The transverse-field Ising model on a polyhedron of 14 triangles and 2 quadrilaterals, at Γ = 2

With Pauli matrices on 11 sites, H = C − Γ Σ Xᵢ and C = Σ J ZᵢZⱼ over 25 bonds:
J = 2 on 1–2, 1–4, 2–3, 3–4, 5–6, 6–10, 7–8, 7–9, 8–11, 9–11
J = 1 on 1–3, 3–5, 3–10, 5–9, 8–9, 9–10
J = −1 on 2–6, 2–10, 3–9, 4–5, 4–6, 5–7, 6–7, 6–11, 10–11
Bound the lowest energy E₀.

Bounds are rounded outwards (lower ones down, upper ones up), and the values g(b) are rounded down before they are summed. Errors come from the printed bounds.

C is least, −23, in 4 configurations, such as {1,3,8,9} down, which frustrates 1–3, 5–6, 6–10, 8–9. So −23 − 11×2 = −45 ≤ E₀ ≤ −23. Give each site half of its bonds' energy, of size at most ½Σ|J|. Xᵢ anticommutes with that, so E₀ ≥ −2×√(2² + 2.5²) − 6×√(2² + 3²) − 3×√(2² + 4²) ≥ −41.453. That ignores frustration. Sharing out only 0.55C, and bounding the rest by C's minimum, E₀ ≥ −0.45×23 − 2×√(2² + 1.375²) − 6×√(2² + 1.65²) − 3×√(2² + 2.2²) ≥ −39.681.

No off-diagonal element is positive, so E₀ ≥ min Hψ/ψ over configurations, for any ψ > 0 (Barta). Take ψ = r^(C/2) with r = 0.821. If flipping site i raises C by 2bᵢ, then Hψ/ψ = Σ g(bᵢ) with g(b) = −b/2 − 2×0.821ᵇ, which is at least −4.413 at b = 8, −3.613 at 6, −3.247 at 5, −2.909 at 4, −2.607 at 3, −2.349 at 2, −2.142 at 1, −2 at 0, −1.937 at −1, −1.968 at −2, −2.115 at −3, −2.403 at −4, −2.862 at −5, −3.531 at −6, −5.69 at −8. The worst configuration at 8 of the 24 values of C:
C | configurations | down spins of the worst | Hψ/ψ
−23 | 4 | {1,3,8,9} | 6g(6) + 2g(3) + 2g(2) + g(0) ≥ −33.59
−19 | 4 | {1,3,5,8,9} | 2g(6) + 5g(4) + 2g(3) + g(2) + g(−2) ≥ −31.302
−17 | 24 | {1,3,6,9} | g(8) + 3g(6) + 2g(4) + g(3) + 3g(0) + g(−3) ≥ −31.792
−5 | 180 | {1,3,5,6,9} | 2g(6) + 2g(4) + g(3) + g(2) + g(0) + g(−2) + g(−3) + g(−4) + g(−6) ≥ −30.017
−1 | 264 | {1,3,6} | 5g(4) + g(3) + g(0) + 2g(−4) + g(−5) + g(−8) ≥ −32.51
3 | 152 | {2,4,7,8,9} | g(6) + g(3) + 2g(2) + 2g(0) + g(−1) + g(−2) + g(−4) + 2g(−6) ≥ −28.288
11 | 68 | {1,2,3} | g(6) + 2g(0) + g(−1) + 4g(−2) + g(−5) + g(−6) + g(−8) ≥ −29.505
25 | 2 | {5,6,10} | 4g(−2) + 2g(−5) + 4g(−6) + g(−8) ≥ −33.41
The other 16 values of C give at least −32.128, so Barta's bound is E₀ ≥ −33.59.

The eigenvector certifies −30.01686 ≤ E₀ ≤ −30.01685. It has mean X ≈ 0.57, and weight ≈ 0.46 on the 4 minima of C. Optimized Barta and Rayleigh bounds, with sizes counted after symmetry, and errors from that upper end relative to the 7.01685 that it gains below −23:
  log ψ ∝ C (1 parameter): −33.567 (51%) and −29.001 (14%)
  a weight per bond (8 parameters): −31.722 (24%) and −29.505 (7.3%)
  + ZᵢZⱼ at distance 2 (18 parameters, 0.1 s): −30.672 (9.3%) and −29.907 (1.6%)
  + all ZᵢZⱼ (20 parameters): −30.610 (8.5%) and −29.920 (1.4%)
  + any function of each bᵢ (40 parameters, 0.3 s): −30.213 (2.8%) and −29.993 (0.34%)
Minimizing ⟨H⟩ subject only to ⟨O†O⟩ ≥ 0 needs no enumeration. It gives −30.977 (14%; 65 moments) with O spanned by 1 and single Paulis, −30.977 (14%; 177 moments) with bond ZZ too and −30.094 (1.1%; 1351 moments, 3 s) with all bond strings.

The two simple lower bounds at other fields, each retuned, with wC shared out among the sites and the rest bounded by C's minimum:
Γ | w | anticommutation ≥ | r | Barta ≥ | E₀ ≤
0.25 | 0.05 | −25.12 | 0.61 | −23.63 | −23.32
1 | 0.25 | −31.36 | 0.74 | −26.90 | −25.23
3 | 0.8 | −48.03 | 0.8645 | −41.88 | −37.77
10 | 1 | −115.57 | 0.9522 | −113.13 | −111.34